Onsager's bound with moving nuclei: four of charge 1 and mass 1, with four of charge −1

In the 3D continuum and in atomic units, four particles of mass 1 and charge 1 and four of mass 1 and charge −1 interact by Coulomb forces alone. No exchange symmetry is imposed. Bound E, the bottom of the spectrum at zero total momentum.

Final and intermediate bounds are rounded outwards (lower ones down, upper ones up), with their coefficients rounded in the safe direction. Gaps come from the printed bounds.

1. Equal shares. Drop the repulsions, and let each particle split its kinetic energy equally among its attractive pairs. Each of the 16 pairs is a hydrogen atom, ak² − 1/r ≥ −1/(4a), where k is conjugate to r and a = 1/8 + 1/8 = 1/4. So E ≥ −16/(4·(1/4)) = −16.

2. Tuned shares. Write the momenta as Q/4 + uᵢ for the positive particles and −Q/4 + vⱼ for the negative ones, where Σ uᵢ = Σ vⱼ = 0. Let S = Σ uᵢ² and S′ = Σ vⱼ². The commutators of rᵢⱼ with uᵢ, −vⱼ and Q are 3/4, 3/4 and 1 times the canonical one. The kinetic energy is S/2 + S′/2 + Q²/4. Since (3/4)·0.54 + (3/4)·0.54 + 0.19 = 1, k = 0.54uᵢ − 0.54vⱼ + 0.19Q is conjugate to rᵢⱼ, and Σ k² ≤ 1.1664S + 1.1664S′ + 0.5776Q². With a = 0.428, aΣ k² is at most the kinetic energy, term by term, so E ≥ −16/(4·0.428) = −1000/107 ≥ −9.346.

3. Onsager's argument. Split 1/r = w + s with s = δ/(e^(δr) − 1). At wavenumber cδ, w's Fourier transform is proportional to 1/c² − Σ 2n/(n² + c²)², which is positive (Mathieu). So Σ qᵢqⱼw ≥ 0 with i = j included, and w(0) = δ/2. The w terms of all pairs are at least −(4 + 4)δ/4. Of the s terms keep only the attractions, with the last step's a and Hulthén's ak² − s ≥ −(1 − aδ)²/(4a):
E ≥ −16(1 − 0.428δ)²/(4·0.428) − 2δ ≥ −9.346 + 6δ − 1.712δ². At δ = 1.8, E ≥ −4.093.

4. A trial state. Form four separate atoms. In a product of e^(−ζr) about a nucleus, the recoil's cross terms vanish, and the reduced mass is 1/2.
With one particle attached, the energy ζ² − ζ is −1/4 at ζ = 1/2.
So E ≤ −4·(1/4) = −1.

Result: −4.093 ≤ E ≤ −1. Relative to the trial state's total binding, 1, the gaps are 1500% (equal shares), 835% (tuned shares) and 309% (Onsager).

Second case. Four particles of mass 2 and charge 1 and four of mass 1 and charge −1 interact by Coulomb forces alone.

1. Equal shares. Each of the 16 pairs is a hydrogen atom, ak² − 1/r ≥ −1/(4a), where k is conjugate to r and a = 1/16 + 1/8 = 3/16. So E ≥ −16/(4·(3/16)) = −64/3 ≥ −21.334.

2. Tuned shares. The kinetic energy is S/4 + S′/2 + 3Q²/16. Since (3/4)·0.446 + (3/4)·0.63 + 0.193 = 1, k = 0.446uᵢ − 0.63vⱼ + 0.193Q is conjugate to rᵢⱼ, and Σ k² ≤ 0.79567S + 1.5876S′ + 0.59599Q². With a = 0.314, aΣ k² is at most the kinetic energy, term by term, so E ≥ −16/(4·0.314) = −2000/157 ≥ −12.739.

3. Onsager's argument. The w terms of all pairs are at least −(4 + 4)δ/4. Of the s terms keep only the attractions, with the last step's a and Hulthén's ak² − s ≥ −(1 − aδ)²/(4a):
E ≥ −16(1 − 0.314δ)²/(4·0.314) − 2δ ≥ −12.739 + 6δ − 1.256δ². At δ = 2.4, E ≥ −5.574.

4. A trial state. Form four separate atoms. In a product of e^(−ζr) about a nucleus, the recoil's cross terms vanish, and the reduced mass is 2/3.
With one particle attached, the energy 3ζ²/4 − ζ is −1/3 at ζ = 2/3.
So E ≤ −4·(1/3) = −4/3 ≤ −1.333.

Result: −5.574 ≤ E ≤ −1.333. Relative to the trial state's total binding, 1.333, the gaps are 1500% (equal shares), 856% (tuned shares) and 318% (Onsager).

Third case. Four particles of mass 4 and charge 1 and four of mass 1 and charge −1 interact by Coulomb forces alone.

1. Equal shares. Each of the 16 pairs is a hydrogen atom, ak² − 1/r ≥ −1/(4a), where k is conjugate to r and a = 1/32 + 1/8 = 5/32. So E ≥ −16/(4·(5/32)) = −25.6.

2. Tuned shares. The kinetic energy is S/8 + S′/2 + 5Q²/32. Since (3/4)·0.356 + (3/4)·0.712 + 0.199 = 1, k = 0.356uᵢ − 0.712vⱼ + 0.199Q is conjugate to rᵢⱼ, and Σ k² ≤ 0.50695S + 2.0278S′ + 0.63362Q². With a = 0.246, aΣ k² is at most the kinetic energy, term by term, so E ≥ −16/(4·0.246) = −2000/123 ≥ −16.261.

3. Onsager's argument. The w terms of all pairs are at least −(4 + 4)δ/4. Of the s terms keep only the attractions, with the last step's a and Hulthén's ak² − s ≥ −(1 − aδ)²/(4a):
E ≥ −16(1 − 0.246δ)²/(4·0.246) − 2δ ≥ −16.261 + 6δ − 0.984δ². At δ = 3, E ≥ −7.117.

4. A trial state. Form four separate atoms. In a product of e^(−ζr) about a nucleus, the recoil's cross terms vanish, and the reduced mass is 0.8.
With one particle attached, the energy 5ζ²/8 − ζ is −0.4 at ζ = 0.8.
So E ≤ −4·0.4 = −1.6.

Result: −7.117 ≤ E ≤ −1.6. Relative to the trial state's total binding, 1.6, the gaps are 1500% (equal shares), 916% (tuned shares) and 345% (Onsager).

Fourth case. Four particles of mass 10 and charge 1 and four of mass 1 and charge −1 interact by Coulomb forces alone.

1. Equal shares. Each of the 16 pairs is a hydrogen atom, ak² − 1/r ≥ −1/(4a), where k is conjugate to r and a = 1/80 + 1/8 = 0.1375. So E ≥ −16/(4·0.1375) = −320/11 ≥ −29.091.

2. Tuned shares. The kinetic energy is S/20 + S′/2 + 0.1375Q². Since (3/4)·0.253 + (3/4)·0.8 + 0.21025 = 1, k = 0.253uᵢ − 0.8vⱼ + 0.21025Q is conjugate to rᵢⱼ, and Σ k² ≤ 0.25604S + 2.56S′ + 0.70729Q². With a = 0.194, aΣ k² is at most the kinetic energy, term by term, so E ≥ −16/(4·0.194) = −2000/97 ≥ −20.619.

3. Onsager's argument. The w terms of all pairs are at least −(4 + 4)δ/4. Of the s terms keep only the attractions, with the last step's a and Hulthén's ak² − s ≥ −(1 − aδ)²/(4a):
E ≥ −16(1 − 0.194δ)²/(4·0.194) − 2δ ≥ −20.619 + 6δ − 0.776δ². At δ = 3.9, E ≥ −9.022.

4. A trial state. Form four separate atoms. In a product of e^(−ζr) about a nucleus, the recoil's cross terms vanish, and the reduced mass is 10/11.
With one particle attached, the energy 0.55ζ² − ζ is −5/11 at ζ = 10/11.
So E ≤ −4·(5/11) = −20/11 ≤ −1.818.

Result: −9.022 ≤ E ≤ −1.818. Relative to the trial state's total binding, 1.818, the gaps are 1500% (equal shares), 1034% (tuned shares) and 396% (Onsager).